Binary alloy on the ABC-stacked triangular lattice, with V₁, V₂, V₃ and V₅

The infinite ABC-stacked triangular lattice consists of the integer points (x, y, z) with x − y ≡ z mod 3, with metric R² = x² + xy + y² + 4z². Each site has an occupation n = 0 or 1, and H = Σ V nᵢnⱼ, counting each pair once, with couplings labelled by symmetry class. A solute atom has n = 1, and a host atom n = 0.

class | R² | example | pairs per site
1 | 3 | (0,0,0) to (1,1,0) | 3
2 | 5 | (0,0,0) to (1,0,1) | 3
3 | 8 | (0,0,0) to (0,2,1) | 3
5 | 11 | (0,0,0) to (2,1,1) | 6

Bound the least energy per site E₀ at each concentration θ from 0 to 1/2, for (V₁, V₂, V₃, V₅) = (8, 5, 1, 1), (6, 2, 2, 1) and (5, −2, 2, 1).

With spatial averages θ = ⟨n⟩ and P = ⟨nᵢnⱼ⟩, the energy per site is E = 3V₁P₁ + 3V₂P₂ + 3V₃P₃ + 6V₅P₅. An inequality that holds in every state of a small cluster can be averaged over all the cluster's symmetry images. That makes it a linear constraint on these moments in any configuration, periodic or not. Below, a, b, c, … are the values on a cluster's sites, in order, and brackets give the classes of their pairs. Coexisting domains of two structures attain the chord between their points (θ, E). Kanamori's method proves a chord to be E₀ by writing E minus the chord as a sum of nonnegative terms.

For (8, 5, 1, 1), E = 24P₁ + 15P₂ + 3P₃ + 6P₅. A search of periodic cells suggests these structures, with moments (θ, P₁, P₂, P₃, P₅):
I: the pure host; (0, 0, 0, 0, 0); E = 0
II: solute atoms only where 2x + z ≡ 0 mod 6 (6-site cell, space group C2/m); (1/6, 0, 0, 0, 0); E = 0
III: solute atoms only at (0,0,0), with periods (2,0,−1), (2,−2,1), (0,2,1) (4-site cell, space group R-3m); (1/4, 0, 0, 1/4, 0); E = 3/4
IV: solute atoms only where y ≡ 0 mod 3 (3-site cell, space group C2/m); (1/3, 0, 1/9, 1/9, 1/9); E = 8/3
V: solute atoms only where y ≡ 0 mod 2 (2-site cell, space group P2/m); (1/2, 1/6, 1/6, 1/2, 1/6); E = 9

Chord I–II is exact, as E = 24P₁ + 15P₂ + 3P₃ + 6P₅ ≥ 0.
On the 6-site cluster a (0,0,0), b (1,1,0), c (−1,2,0), d (1,0,1), e (2,1,1), f (0,2,1) [ab, ac, bc, de, df, ef in class 1; ad, bd, be, bf, cf in 2; af, cd in 3; ae, ce in 5], the integer N = a+b+c+d+e+f has ⟨N⟩ = 6θ and ⟨N²⟩ = 6θ + 12P₁ + 10P₂ + 4P₃ + 4P₅, so (N−1)(N−2) ≥ 0 gives L₁ = 1 − 6θ + 6P₁ + 5P₂ + 2P₃ + 2P₅ ≥ 0.
Chord II–III is exact, as E − (9θ − 3/2) = (3/2)L₁ + 15P₁ + (15/2)P₂ + 3P₅ ≥ 0.
On the tetrahedron a (0,0,0), b (1,1,0), c (−1,2,0), d (0,−1,1) [ab, ac, bc in 1; ad in 2; bd, cd in 5], N = a+b+c+d has ⟨N⟩ = 4θ and ⟨N²⟩ = 4θ + 6P₁ + 2P₂ + 4P₅, so (N−1)(N−2) ≥ 0 gives L₂ = 1 − 4θ + 3P₁ + P₂ + 2P₅ ≥ 0.
On the tetrahedron a (2,−1,0), b (0,0,0), c (1,1,0), d (1,0,1) [ab, ac, bc in 1; ad, bd, cd in 2], N = a+b+c+d has ⟨N⟩ = 4θ and ⟨N²⟩ = 4θ + 6P₁ + 6P₂, so (N−1)(N−2) ≥ 0 gives L₃ = 1 − 4θ + 3P₁ + 3P₂ ≥ 0.
Chord III–IV is exact, as E − (23θ − 5) = (3/2)L₁ + (3/2)L₂ + 2L₃ + (9/2)P₁ ≥ 0.
On (2,−1,0), (0,0,0), (1,1,0) [all pairs in class 1], (a+b+c−1)(a+b+c−2) ≥ 0 gives L₄ = 1 − 3θ + 3P₁ ≥ 0.
On a (2,−1,0), b (0,0,0), c (−2,1,0), d (1,1,0), e (−1,2,0), f (0,3,0), g (1,0,1), k (−1,1,1), l (0,2,1), add these lines, whose means follow the arrows:
  −2(a + c + f) − 3(b + d + e) − 4(g + k + l) → −27θ
  2(gk + gl + kl) + ab + ad + bc + bd + be + ce + de + df + ef → 15P₁
  ag + bg + bk + ck + dg + dl + ek + el + fl → 9P₂
  bl + dk + eg → 3P₃
  ak + al + cg + cl + fg + fk → 6P₅
Over 2⁹ states the least sum is −7, so L₅ = 7 − 27θ + 15P₁ + 9P₂ + 3P₃ + 6P₅ ≥ 0.
Chord IV–V is exact, as E − (38θ − 10) = 2L₃ + L₄ + L₅ ≥ 0.

The formation energies E − 48θ are −8 (II), −45/4 (III), −40/3 (IV) and −15 (V). A linear program at fixed θ also bounds E₀, starting from the range that the one-site moment leaves each term alone (Fréchet's inequalities). The table gives its bound at the θ of II, III, IV and V as larger clusters are admitted, and the worst gap there, relative to the 3 by which V beats a random arrangement with the same θ, which has E = 12.

θ | 1/6 | 1/4 | 1/3 | 1/2 | gap
each term alone (Fréchet) | 0 | 0 | 0 | 0 | 300%
plus L on ≤ 3 sites | 0 | 0 | 0 | 4 | 167%
plus L on ≤ 4 sites | 0 | 0 | 7/3 | 15/2 | 50%
plus L on ≤ 6 sites | 0 | 3/4 | 8/3 | 15/2 | 50%
plus L on ≤ 9 sites | 0 | 3/4 | 8/3 | 9 | 0

For (6, 2, 2, 1), E = 18P₁ + 6P₂ + 6P₃ + 6P₅. The candidates are:
I: θ = 0, E = 0
II: θ = 1/6, E = 0
VI: solute atoms only where y + 4z ≡ 0, 3 mod 8 (8-site cell, space group C2/c); (1/4, 0, 1/12, 0, 1/24); E = 3/4
IV: θ = 1/3, E = 2
VII: solute atoms only where y + 4z ≡ 0, 2, 5 mod 8 (8-site cell, space group C2/m); (3/8, 1/24, 1/6, 1/12, 1/8); E = 3
VIII: solute atoms only where x + z ≡ 0 mod 2 (2-site cell, space group C2/m); (1/2, 1/6, 1/3, 0, 1/3); E = 7

Chord I–II is exact, as E = 18P₁ + 6P₂ + 6P₃ + 6P₅ ≥ 0.
On a (0,0,0), b (1,1,0), c (−1,2,0), d (0,3,0), e (1,0,1), f (−1,1,1), g (2,1,1), k (0,2,1), add:
  −(b + c + d + e + g + k) → −6θ
  ab + ac + bc + bd + cd + ef + eg + ek + fk + gk → 10P₁
  be + bg + bk + ck + dk − af → 4P₂
  ce + dg → 2P₃
  ag + cg + de + df → 4P₅
Over 2⁸ states the least sum is −1, so L₆ = 1 − 6θ + 10P₁ + 4P₂ + 2P₃ + 4P₅ ≥ 0.
Chord II–VI is exact, as E − (9θ − 3/2) = (3/2)L₆ + 3P₁ + 3P₃ ≥ 0.
On a (2,−1,0), b (0,0,0), c (1,1,0), d (2,1,1), e (0,2,1) [ab, ac, bc, de in 1; cd, ce in 2; ad, be in 3; ae, bd in 5], N = a+b+c+d+e has ⟨N⟩ = 5θ and ⟨N²⟩ = 5θ + 8P₁ + 4P₂ + 4P₃ + 4P₅, so (N−1)(N−2) ≥ 0 gives L₇ = 1 − 5θ + 4P₁ + 2P₂ + 2P₃ + 2P₅ ≥ 0.
Chord VI–IV is exact, as E − (15θ − 3) = 3L₇ + 6P₁ ≥ 0.
On the tetrahedron a (0,0,0), b (1,0,1), c (2,1,1), d (0,2,1) [bc, bd, cd in 1; ab in 2; ad in 3; ac in 5], N = a+b+c+d has ⟨N⟩ = 4θ and ⟨N²⟩ = 4θ + 6P₁ + 2P₂ + 2P₃ + 2P₅, so (N−1)(N−2) ≥ 0 gives L₈ = 1 − 4θ + 3P₁ + P₂ + P₃ + P₅ ≥ 0.
Chord IV–VII is exact, as E − (24θ − 6) = 6L₈ ≥ 0.
On the sites of L₁, N = a+b+c+d+e+f has ⟨N⟩ = 6θ and ⟨N²⟩ = 6θ + 12P₁ + 10P₂ + 4P₃ + 4P₅, so (N−2)(N−3) ≥ 0 gives L₉ = 3 − 12θ + 6P₁ + 5P₂ + 2P₃ + 2P₅ ≥ 0.
On a (2,−1,0), b (0,0,0), c (−2,1,0), d (1,1,0), e (−1,2,0), f (0,3,0), g (0,−1,1), k (1,0,1), l (−1,1,1), m (2,1,1), o (0,2,1), p (−2,3,1), add:
  −4(a + c + f + g + m + p) − 7(b + d + e + k + l + o) → −66θ
  2(ab + ad + bc + bd + be + ce + de + df + ef + gk + gl + kl + km + ko + lo + lp + mo + op) → 36P₁
  ak + bg + bk + bl + cl + dk + dm + do + el + eo + ep + fo → 12P₂
  2(bo + dl + ek) + ag + am + cg + cp + fm + fp → 12P₃
  al + ao + bm + bp + ck + co + dg + dp + eg + em + fk + fl → 12P₅
Over 2¹² states the least sum is −19, so L₁₀ = 19 − 66θ + 36P₁ + 12P₂ + 12P₃ + 12P₅ ≥ 0.
On a (2,−1,0), b (0,0,0), c (3,0,0), d (1,1,0), e (−1,2,0), f (2,2,0), g (0,3,0), k (2,−2,1), l (0,−1,1), m (3,−1,1), o (1,0,1), p (−1,1,1), r (2,1,1), s (0,2,1), add:
  −2(c + e + f + g + k + l + m + p) − 3(a + b + r + s) − 6(d + o) → −40θ
  2(cf + eg + km + lp) + ab + ad + bd + cd + de + df + dg + ko + lo + mo + op + or + os + rs → 22P₁
  2do + ao + bo + dr + ds → 6P₂
  al + ar + bk + bs + co + dm + dp + eo + fs + gr → 10P₃
  ap + as + bm + br + cs + dk + dl + er + fo + go → 10P₅
Over 2¹⁴ states the least sum is −11, so L₁₁ = 11 − 40θ + 22P₁ + 6P₂ + 10P₃ + 10P₅ ≥ 0.
Chord VII–VIII is not proved: E − (32θ − 463/51) = (8/17)L₄ + (4/17)L₉ + (16/51)L₁₀ + (3/17)L₁₁ ≥ 0 falls 4/51 short.
The formation energies E − 36θ are −6 (II), −33/4 (VI), −10 (IV), −21/2 (VII) and −11 (VIII).

For (5, −2, 2, 1), E = 15P₁ − 6P₂ + 6P₃ + 6P₅. The candidates are:
I: θ = 0, E = 0
IX: solute atoms only at (0,0,0), (3,0,0), (−1,1,1), with periods (4,0,1), (0,4,−1), (−4,4,1) (16-site cell, space group R32); (3/16, 0, 1/16, 0, 0); E = −3/8
VI: θ = 1/4, E = −1/4
X: solute atoms only at (0,0,0), (3,0,0), (−2,1,0), (0,3,0), (−1,1,1), (0,1,2), (3,1,2), (0,0,3), (3,0,3), with periods (4,0,−2), (4,−4,2), (0,4,2) (32-site cell, space group R32); (9/32, 1/32, 1/8, 0, 1/32); E = −3/32
VII: θ = 3/8, E = 7/8
VIII: θ = 1/2, E = 5/2

On the sites of L₃, N = a+b+c−d has ⟨N⟩ = 2θ and ⟨N²⟩ = 4θ + 6P₁ − 6P₂, so N(N−1) ≥ 0 gives L₁₂ = θ + 3P₁ − 3P₂ ≥ 0.
Chord I–IX is exact, as E + 2θ = 2L₁₂ + 9P₁ + 6P₃ + 6P₅ ≥ 0.
On a (2,0,−1), b (0,1,−1), c (1,2,−1), d (2,−1,0), e (0,0,0), f (3,0,0), g (1,1,0), k (−1,2,0), l (2,2,0), m (0,3,0), o (1,0,1), p (−1,1,1), r (2,1,1), s (0,2,1), add:
  b − (a + c + d + f + g + l + m + o + r + s) → −9θ
  3(op + ps) + 2os + ab + ac + bc + de + df + dg + eg + ek + fg + fl + gk + gl + gm + km + lm + or + rs → 25P₁
  go + gs − (bg + eo + ep + kp + ks) → −3P₂
  2gp + ae + al + cf + ck + dr + fo + ls + mr → 10P₃
  ak + am + bf + bl + cd + ce + dp + ds + er + fs + kr + lo + mo + mp → 14P₅
  ao + ar + cr + cs − (bo + bs) − 2bp → 0, in a further class 7′, with R² = 17
Over 2¹⁴ states the least sum is −2, so L₁₃ = 2 − 9θ + 25P₁ − 3P₂ + 10P₃ + 14P₅ ≥ 0.
Chord IX–VI is not proved: E − (2θ − 4/5) = (8/5)L₁₂ + (2/5)L₁₃ + (1/5)P₁ + 2P₃ + (2/5)P₅ ≥ 0 falls 1/20 short, at moments (1/5, 0, 1/15, 0, 0) for which no structure was found.
On a (2,−1,0), b (0,0,0), c (1,1,0), d (−1,2,0), e (0,3,0), f (1,0,1), g (−1,1,1), k (2,1,1), l (0,2,1), add:
  −(a + b + c + d + e + f + l) − 2k → −9θ
  2bd + ab + ac + bc + cd + ce + de + fg + fk + fl + gl + kl → 13P₁
  ck − (bg + dg) → −P₂
  ak + bl + df + ek → 4P₃
  2(bk + dk) + ag + al + ef + eg → 8P₅
Over 2⁹ states the least sum is −2, so L₁₄ = 2 − 9θ + 13P₁ − P₂ + 4P₃ + 8P₅ ≥ 0.
Chord VI–X is exact, as E − (5θ − 3/2) = (7/4)L₁₂ + (3/4)L₁₄ + 3P₃ ≥ 0.
On the rectangle a (2,−1,0), b (0,0,0), c (2,1,1), d (0,2,1) [ab, cd in 1; ac, bd in 3; ad, bc in 5], N = a+b+c+d has ⟨N⟩ = 4θ and ⟨N²⟩ = 4θ + 4P₁ + 4P₃ + 4P₅, so (N−1)(N−2) ≥ 0 gives L₁₅ = 1 − 4θ + 2P₁ + 2P₃ + 2P₅ ≥ 0.
On the octahedron a (2,−1,0), b (0,0,0), c (1,1,0), d (1,0,1), e (2,1,1), f (0,2,1), add:
  −(a + b + e + f) → −4θ
  ab + ac + bc + de + df + ef → 6P₁
  −cd → −P₂
  ae + bf → 2P₃
  af + be → 2P₅
Over 2⁶ states the least sum is −1, so L₁₆ = 1 − 4θ + 6P₁ − P₂ + 2P₃ + 2P₅ ≥ 0.
Chord X–VII is exact, as E − ((31/3)θ − 3) = (5/3)L₁₂ + 2L₁₅ + L₁₆ ≥ 0.
Chord VII–VIII is exact, as E − (13θ − 4) = L₄ + 2L₁₂ + 3L₁₅ ≥ 0.
The formation energies E − 21θ are −69/16 (IX), −11/2 (VI), −6 (X), −7 (VII) and −8 (VIII). At θ = 1/2 the linear program's bound, with Fréchet's inequalities always kept, drops from 5/2 to 3/2 without L₁₂ and 11/7 without L₁₅. No other single L matters there.

The searches whose results were kept took 2 s.